²⁸Al in the d5/2–s1/2–d3/2 shell model with a Gaussian force, spin 2

²⁸Al is modelled as five protons and seven neutrons outside an inert ¹⁶O core, in the finite basis of the orbits 0d5/2, 1s1/2 and 0d3/2 at ε = 0, 0.9 and 5.1 MeV. They interact only through the force v exp(−r₁₂²/(0.6 b)²), for oscillator orbitals of length b, with v = −60, −60, 12 and 12 MeV in triplet-even, singlet-even, triplet-odd and singlet-odd states. Bound E, the lowest of the 10,286 levels with spin I = 2.

Bounds are rounded outwards (lower ones down, upper ones up). Gaps come from the printed numbers, and each set of other percentages is rounded to sum to 100%, counting any unlisted rest.

Diagonal elements of the interaction V, in MeV:
d5/2–d5/2, J = 0…5: −1.99, −1.05, −0.47, −0.71, −0.23, −1.36
d5/2–s1/2, J = 2, 3: −0.43, −1.19 (T = 0) and −0.68, 0.09 (T = 1)
d5/2–d3/2, J = 1…4: −2.49, −1.13, −0.60, −1.36 (T = 0) and 0.15, −0.18, 0.06, −1.08 (T = 1)
s1/2–s1/2, J = 0, 1: −1.68, −1.68
s1/2–d3/2, J = 1, 2: −1.19, −0.68 (T = 0) and 0.09, −0.43 (T = 1)
d3/2–d3/2, J = 0…3: −1.27, −0.85, −0.27, −1.13
Between J = 0 pairs in d5/2, s1/2, d3/2, V ≈ [−1.99, −0.66, −1.75; −0.66, −1.68, −0.54; −1.75, −0.54, −1.27].

Average over all determinants of protons (d5/2)⁵, neutrons (d5/2)⁶ (s1/2)¹. Pair counts times means of the unrounded V, isospin 0 then 1, are 17.5·(−1.1006) + 37.5·(−0.4263) for d5/2–d5/2 and 2.5·(−0.8729) + 8.5·(−0.2342) for d5/2–s1/2. With Σε = 0.9, this centroid, taken without regard to spin, is −38.52.

H is the sum over 66 pairs of V + (ε₁ + ε₂)/11, whose lowest eigenvalues, with their (J, T), are at least −3.472 (0, 1), −3.445 (1, 0), −1.811 (3, 0) and −1.657 (2, 1). So E ≥ 66·(−3.472) ≥ −229.16. By Yang's bound one pair state holds at most 12·14/(2·24) = 7/2 pairs, so filling the multiplets gives E ≥ (21/2)·(−3.472) + (21/2)·(−3.445) + (49/2)·(−1.811) + (41/2)·(−1.657) ≥ −150.97.

Minimizing ⟨H⟩ over two-body density matrices that obey necessary conditions gives a lower bound. Coupled to good angular momentum, the matrix has 63 entries, with ⟨I²⟩ = 6 (which fixes the spin only on average) and ⟨T²⟩ ≥ 2. D, Q and G require ⟨O†O⟩ ≥ 0 for O = aa, a†a† and a†a, and T1 and T2 require ⟨O†O + OO†⟩ ≥ 0 for a†a†a† and a†a†a, in blocks labelled by the rank and isospin of O. Where a row's optimum clearly violates a block not yet imposed, one is named. The last row gives up isospin averaging, to fix exactly Z = 5 valence protons.
conditions | blocks, largest size | E ≥ | gap | violated eigenvalue | time
D | 10, 5 | −166.34 | 3894% | G(1, 0): −11 | 30 ms
DQ | 20, 5 | −156.22 | 3578% | G(1, 0): −5.0 | 50 ms
DG | 22, 8 | −49.25 | 235% | Q(3, 0): −0.21 | 70 ms
DQG | 32, 8 | −48.49 | 212% | T2(3/2, 1/2): −0.17 | 70 ms
+T1 | 45, 22 | −47.28 | 174% | T2(3/2, 1/2): −0.094 | 0.2 s
+T2 | 60, 66 | −45.99 | 133% | – | 1 s
+sharp Z | 64, 130 | −44.41 | 84% | – | 20 s
From above, diagonalization (60,170 states, 22 s) gives −41.72. So −44.41 ≤ E ≤ −41.72 MeV, with the lower bound from the +sharp Z row, whose own certificate isn't printed. Gaps to that upper bound are shares of 3.20 MeV, the trial state's gain below the centroid.

In the trial state, the DQG certificate's squares make up its gap of 6.77 MeV (G 86%, Q 10%, D 4%). Of its 12 G blocks, these matter most. Listed, from unrounded values, are the lowest eigenvalue at the DQ optimum, the MeV lost if the block is dropped, its squares' value in the trial state, and the main transitions in its leading square.
block | eigenvalue | loss | value | transitions
(1, 0) | −5.00 | 13 | 0.77 | 51% d3/2→d5/2, 24% d3/2→d3/2, 14% s1/2→s1/2
(1, 1) | −2.47 | 5.8 | 1.53 | 54% d3/2→d5/2, 21% d5/2→d5/2, 10% s1/2→s1/2
(3, 0) | −4.44 | 2.5 | 0.87 | 54% d3/2→d5/2, 31% d3/2→d3/2, 6% d5/2→d5/2
(2, 0) | −4.71 | 1.5 | 0.70 | 48% d3/2→d5/2, 33% d3/2→s1/2, 8% s1/2→d3/2
(2, 1) | −1.24 | 1.2 | 0.59 | 36% d3/2→d5/2, 25% d3/2→s1/2, 16% s1/2→d5/2
(3, 1) | −1.15 | 0.27 | 0.93 | 30% d3/2→d5/2, 28% d5/2→d5/2, 19% s1/2→d5/2
(4, 0) | −2.44 | 0.16 | 0.16 | 83% d3/2→d5/2, 17% d5/2→d3/2
(0, 1) | −2.24 | 0.044 | 0.28 | 83% s1/2→s1/2, 11% d5/2→d5/2, 6% d3/2→d3/2

The orbits' occupations (uncertified), and the number of pairs in the fullest J = 0 isotriplet:
optimum | d5/2 | s1/2 | d3/2 | pairs
DQ | 6.00 | 2.00 | 4.00 | 41.20
DQG | 8.25 | 2.39 | 1.36 | 2.59
+T1 | 8.49 | 2.33 | 1.17 | 2.77
+T2 | 8.80 | 2.38 | 0.83 | 2.87
diagonalization | 9.18 | 2.29 | 0.53 | 2.29

With ⟨H⟩ ≤ −41.72 added, the last rung proves that the lowest state has, on average, 6.71 to 10.74 nucleons in d5/2, 0.25 to 4.00 in s1/2 and 0.02 to 2.29 in d3/2. So d5/2 holds at least 0.26 fewer than the 11 of simple filling.